Lattice gas on the hyperkagome lattice, with a hard core, V₂′ and V₂″

The infinite hyperkagome lattice has sites (1,−1,−1), (2,0,−1), (−1,1,−1), (1,0,0), (0,1,0), (−1,2,0), (−1,−1,1), (0,0,1), (2,2,1), (0,−1,2), (2,1,2), (1,2,2), repeated with periods (4,0,0), (0,4,0) and (0,0,4), with metric R² = x² + y² + z². Each site has an occupation n = 0 or 1, and H = Σ V nᵢnⱼ, counting each pair once, with couplings labelled by symmetry class. No two particles may form a pair of class 1 or 2.

class | R² | example | pairs per site
1 | 2 | (1,0,0) to (0,1,0) | 2
2 | 6 | (2,0,−1) to (0,1,0) | 2
2′ | 6 | (1,0,0) to (−1,−1,1) | 1
2″ | 6 | (0,1,0) to (2,2,1) | 1

Bound the least energy per site E₀ at each density θ from 0 to close packing, for (V₂′, V₂″) = (−5, 3).

With spatial averages θ = ⟨n⟩ and P = ⟨nᵢnⱼ⟩, the energy per site is E = V₂′P₂′ + V₂″P₂″. An inequality that holds in every state of a small cluster can be averaged over all the cluster's symmetry images. That makes it a linear constraint on these moments in any configuration, periodic or not. Below, a, b, c, … are the values on a cluster's sites, in order, and brackets give the classes of their pairs. Coexisting domains of two structures attain the chord between their points (θ, E). Kanamori's method proves a chord to be E₀ by writing E minus the chord as a sum of nonnegative terms.

For (−5, 3), E = −5P₂′ + 3P₂″. A search of periodic cells suggests these structures, with moments (θ, P₂′, P₂″):
I: the empty lattice; (0, 0, 0); E = 0
II: particles only at (0,3,−2), (1,−1,−1), (3,−2,0), (0,1,0), (−2,2,1), (3,3,1), (2,1,2), (−2,0,3), (1,0,4), with periods (4,4,4), (4,−4,4), (−4,4,4) (48-site cell, space group R32); (3/16, 3/16, 0); E = −15/16
III: particles only at (3,−2,0), (0,1,0), (2,2,1), (0,−1,2), (2,0,3), (1,3,3), with periods (4,0,0), (0,4,4), (0,4,−4) (24-site cell, space group P222₁); (1/4, 1/4, 1/12); E = −1

On the pair a (1,0,0), b (−1,−1,1) [in class 2′], L₁ = ⟨b(1−a)⟩ = θ − P₂′ ≥ 0.
Chord I–II is exact, as E + 5θ = 5L₁ + 3P₂″ ≥ 0.
On the 12-site cluster a (1,−1,−1), b (2,0,−1), c (3,1,−1), d (1,0,0), e (0,1,0), f (4,1,0), g (3,2,0), k (3,−1,1), l (0,0,1), m (2,2,1), o (3,3,1), p (2,1,2), add these lines, whose means follow the arrows:
  2(b + l) − (c + d + k) → θ
  −(ae + fm + op) − 3bg → −6P₂′
  dk + dp + em + kp → 4P₂″
  bk + dm − 2lp → 0, in a further class 2‴, with R² = 6
  ck − bm → 0, in a further class 3, with R² = 8
  ac + co − 2bl → 0, in a further class 3′, with R² = 8
  ak + ep − 2lm → 0, in a further class 3″, with R² = 8
Over 154 allowed states the least sum is −1, so L₂ = 1 + θ − 6P₂′ + 4P₂″ ≥ 0.
On a (1,−1,−1), b (2,0,−1), c (3,1,−1), d (3,−2,0), e (1,0,0), f (5,0,0), g (0,1,0), k (4,1,0), l (3,2,0), m (2,−2,1), o (3,−1,1), p (0,0,1), r (4,0,1), s (2,2,1), t (1,−2,2), u (0,−1,2), v (4,−1,2), w (2,1,2), β (1,2,2), γ (1,−1,3), ζ (2,0,3), η (3,1,3), κ (1,0,4), add:
  d + m + s + v + β + η − 2e − 3(o + w) → −2θ
  −2(cr + fo + uζ + wκ) − 3(bl + dv + ks + mγ + pt + βη) → −26P₂′
  4ow + 2(bd + pβ + rη + vζ) + eo + ew → 14P₂″
  2(oζ + rw) − (ad + gβ) − 2vη → 0, in class 2‴
  2(fl + tκ) − 2(mr + sζ) → 0, in class 3′
  oη + vw − 2rζ → 0, in class 3″
Over 5,405 allowed states the least sum is −6, so L₃ = 3 − θ − 13P₂′ + 7P₂″ ≥ 0.
Chord II–III is not proved: E − (−θ − 17/21) = (8/21)L₁ + (2/3)L₂ + (1/21)L₃ ≥ 0 falls 5/84 short, at moments (5/21, 5/21, 1/21) for which no structure was found.
On a (2,1,−2), b (1,−1,−1), c (2,0,−1), d (3,1,−1), e (1,0,0), f (0,1,0), g (4,1,0), k (3,2,0), l (0,0,1), m (2,2,1), o (3,3,1), p (2,1,2), r (1,2,2), add:
  −(a + b + g + o) − 2(c + d + e + k + m) → −14θ
  2em − (fr + lp) → 0, in class 2‴
Over 153 allowed states the least sum is −4, so L₄ = 2 − 7θ ≥ 0.
Also 2/7 − θ = (1/7)L₄, so close packing lies between 1/4 and 2/7.

A linear program at fixed θ also bounds E₀, starting from the range that the one-site moment leaves each term alone (Fréchet's inequalities). The table gives its bound at the θ of II and III as larger clusters are admitted, and the worst gap there, relative to |E| = 1 of III.

θ | 3/16 | 1/4 | gap
each term alone (Fréchet) | −15/16 | −5/4 | 25%
plus L on ≤ 12 sites | −15/16 | −17/16 | 6.3%
plus L on ≤ 13 sites | −15/16 | −17/16 | 6.3%
plus L on ≤ 23 sites | −15/16 | −21/20 | 5.0%

The searches whose results were kept took 0.7 s, with candidate clusters and inequalities already listed.